Ground-space overlaps and the gap of a qutrit chain with a matrix-product ground state

On an infinite chain with the states |0⟩, |1⟩, |2⟩, Ω has amplitudes ⋯A(s₁)A(s₂)⋯, where
A(0) = [[1,0], [0,2]]
A(1) = [[1,2], [0,0]]
A(2) = [[1,1], [1,2]]
In H = Σhᵢ, each h projects 2 adjacent sites on the kernel of their density matrix in Ω. Bound the bulk gap Δ.

All bounds are rounded outwards (lower ones down, upper ones up). Percentages come from the printed bounds.

The entries of A(s₁)A(s₂) give the 2-site states that occur in Ω:
(1,1): |00⟩ + |01⟩ + |02⟩ + |10⟩ + |11⟩ + 3|12⟩ + |20⟩ + |21⟩ + 2|22⟩
(1,2): 2|01⟩ + |02⟩ + 4|10⟩ + 2|11⟩ + 5|12⟩ + 2|20⟩ + 2|21⟩ + 3|22⟩
(2,1): 2|02⟩ + |20⟩ + |21⟩ + 3|22⟩
(2,2): 4|00⟩ + 4|02⟩ + 4|20⟩ + 2|21⟩ + 5|22⟩
They span 4 of 9 dimensions. Products of length 2 span all 2×2 matrices and 3 sites have exactly 4 zero-energy states. So on any longer stretch those differ only by their end indices, and Ω is the infinite chain's only one.

Lower bounds. Let εₘ be the least nonzero level of m consecutive terms with open ends. Terms more than 1 apart commute, so their products are ≥ 0, and ‖h‖ ≤ 1. Squaring the block and adding its translates, as Knabe did, then gives Δ ≥ (mεₘ − 1)/(m − 1), which no length below makes positive. Gosset and Mozgunov's weights j(m + 1 − j) on the terms give (35/32)(ε₅ − 1/7) at m = 5. A semidefinite program also finds a γ for which H² − γH splits into positive m-term pieces and positive distant products, so Δ ≥ γ.
m | largest matrix | εₘ ≥ | Gosset–Mozgunov | unknowns in the program | γ | seconds
2 | 27 | 0.2966 | none | 15 | 0.0404 | 0.02
3 | 81 | 0.1895 | none | 276 | 0.149 | 0.1
4 | 243 | 0.1631 | none | 3003 | 0.192 | 8
5 | 729 | 0.1595 | 0.0182 | – | not run | 0.4

The transfer map E(X) = ΣA(s)XA(s)ᵀ is [[3,3,3,5], [1,4,1,2], [1,1,4,2], [1,2,2,8]] on X₁₁,X₁₂,X₂₁,X₂₂. From (x − 3)(x − 11)(x² − 5x + 5) = 0 its top eigenvalue is λ = 11, with left eigenvector L = [[10,19], [19,42]] and right R = [[2,1], [1,2]]. The next in modulus is 3.618, so the correlation length is 0.899.

Inner products of n-site ground states are entries of Eⁿ:
E²: [[20,34,34,67], [10,24,15,31], [10,15,24,31], [15,29,29,77]]
E³: [[195,364,364,772], [100,203,176,376], [100,176,203,376], [180,344,344,807]]
E⁴: [[2085,3949,3949,8607], [1055,2040,1959,4266], [1055,1959,2040,4266], [2035,3874,3874,8732]]
E⁵: [[22760,43214,43214,95077], [11430,21816,21573,47401], [11430,21573,21816,47401], [22585,42939,42939,95527]]
They fix δ = ‖G_XY G_YZ − G_XYZ‖, where G projects on the zero-energy states of adjacent stretches X, Y, Z. Following Fannes, Nachtergaele and Werner, cover the chain by blocks XY of m terms, s = |X| = |Z| sites apart. Each is at least εₘ(1 − G), and those projectors add up to an operator with gap at least 1 − 2δ. Averaging over the s placements gives Δ ≥ (s/m)εₘ(1 − 2δ):
2+1+2 sites: δ ≤ 0.675, no bound
2+2+2 sites: δ ≤ 0.349, Δ ≥ (2/3)·0.1895·0.302 ≥ 0.0381
3+2+3 sites: δ ≤ 0.265, Δ ≥ (3/4)·0.1631·0.47 ≥ 0.0574
3+3+3 sites: δ ≤ 0.107, Δ ≥ (3/5)·0.1595·0.786 ≥ 0.0752
Nachtergaele's martingale method instead sorts an excitation by the leftmost site Z at which it leaves the ground space. If YZ has n sites and m terms, X is infinite and δ√n < 1, then Δ ≥ εₘ(1 − δ√n)²/m:
∞+2+1 sites: δ ≤ 0.371, δ√3 ≤ 0.643, Δ ≥ 0.2966·0.357²/2 ≥ 0.0189
∞+3+1 sites: δ ≤ 0.163, δ√4 ≤ 0.326, Δ ≥ 0.1895·0.674²/3 ≥ 0.0286
∞+4+1 sites: δ ≤ 0.0625, δ√5 ≤ 0.14, Δ ≥ 0.1631·0.86²/4 ≥ 0.0301
∞+5+1 sites: δ ≤ 0.0226, δ√6 ≤ 0.056, Δ ≥ 0.1595·0.944²/5 ≥ 0.0284

One site has density matrix [[216,115,320], [115,70,178], [320,178,495]]/781. A single mode Σₓe^(ikx)(Oₓ − ⟨O⟩)Ω is orthogonal to Ω, so Δ is at most its energy f/S, where f and S are the Fourier sums over all x of ⟨O₀†HOₓ⟩ and of the connected Cₓ = ⟨O₀†Oₓ⟩. Cₓ and S come from unrounded values:
O | ⟨O⟩ | C₀, C₁, C₂ | f | k | S | Δ ≤
|0⟩⟨0| | 216/781 | 0.200, 0.0117, 0.00361 | 0.1613 − 0.05820 cos k | 0 | 0.2342 | 0.441
|0⟩⟨1| | 115/781 | 0.0679, −0.00771, −0.00234 | 0.0687 − 0.0255 cos k | π/3 | 0.0641 | 0.873
|0⟩⟨2| | 320/781 | 0.466, 0.00224, 0.0000393 | 0.4168 − 0.1418 cos k | 0 | 0.4704 | 0.585
|1⟩⟨0| | 115/781 | 0.255, −0.00771, −0.00234 | 0.2727 − 0.1414 cos k | 0 | 0.2328 | 0.565
|1⟩⟨1| | 70/781 | 0.0816, 0.000115, 0.000115 | 0.08756 − 0.03020 cos k | 0 | 0.08220 | 0.698
|1⟩⟨2| | 178/781 | 0.582, 0.0105, 0.00322 | 0.61037 − 0.26453 cos k | 0 | 0.61222 | 0.565
|2⟩⟨0| | 320/781 | 0.109, 0.00224, 0.0000393 | 0.1078 − 0.02818 cos k | 0 | 0.1132 | 0.704
|2⟩⟨1| | 178/781 | 0.0377, 0.0105, 0.00322 | 0.03587 + 0.007946 cos k | 0 | 0.06805 | 0.644
|2⟩⟨2| | 45/71 | 0.232, −0.00513, −0.000895 | 0.2224 − 0.09172 cos k | 0 | 0.2195 | 0.596
Optimizing a plane wave of one tensor that replaces the A's on 1, 2, 3, 4, 5 sites (8, 24, 72, 216, 648 parameters, 2 s) gives Δ ≤ 0.240, 0.222, 0.218, 0.217, 0.217 at k = 0.

So 0.192 ≤ Δ ≤ 0.217, a width of 12% of the upper bound. Overlapping blocks reach 35% of the upper bound, and the martingale method 14%.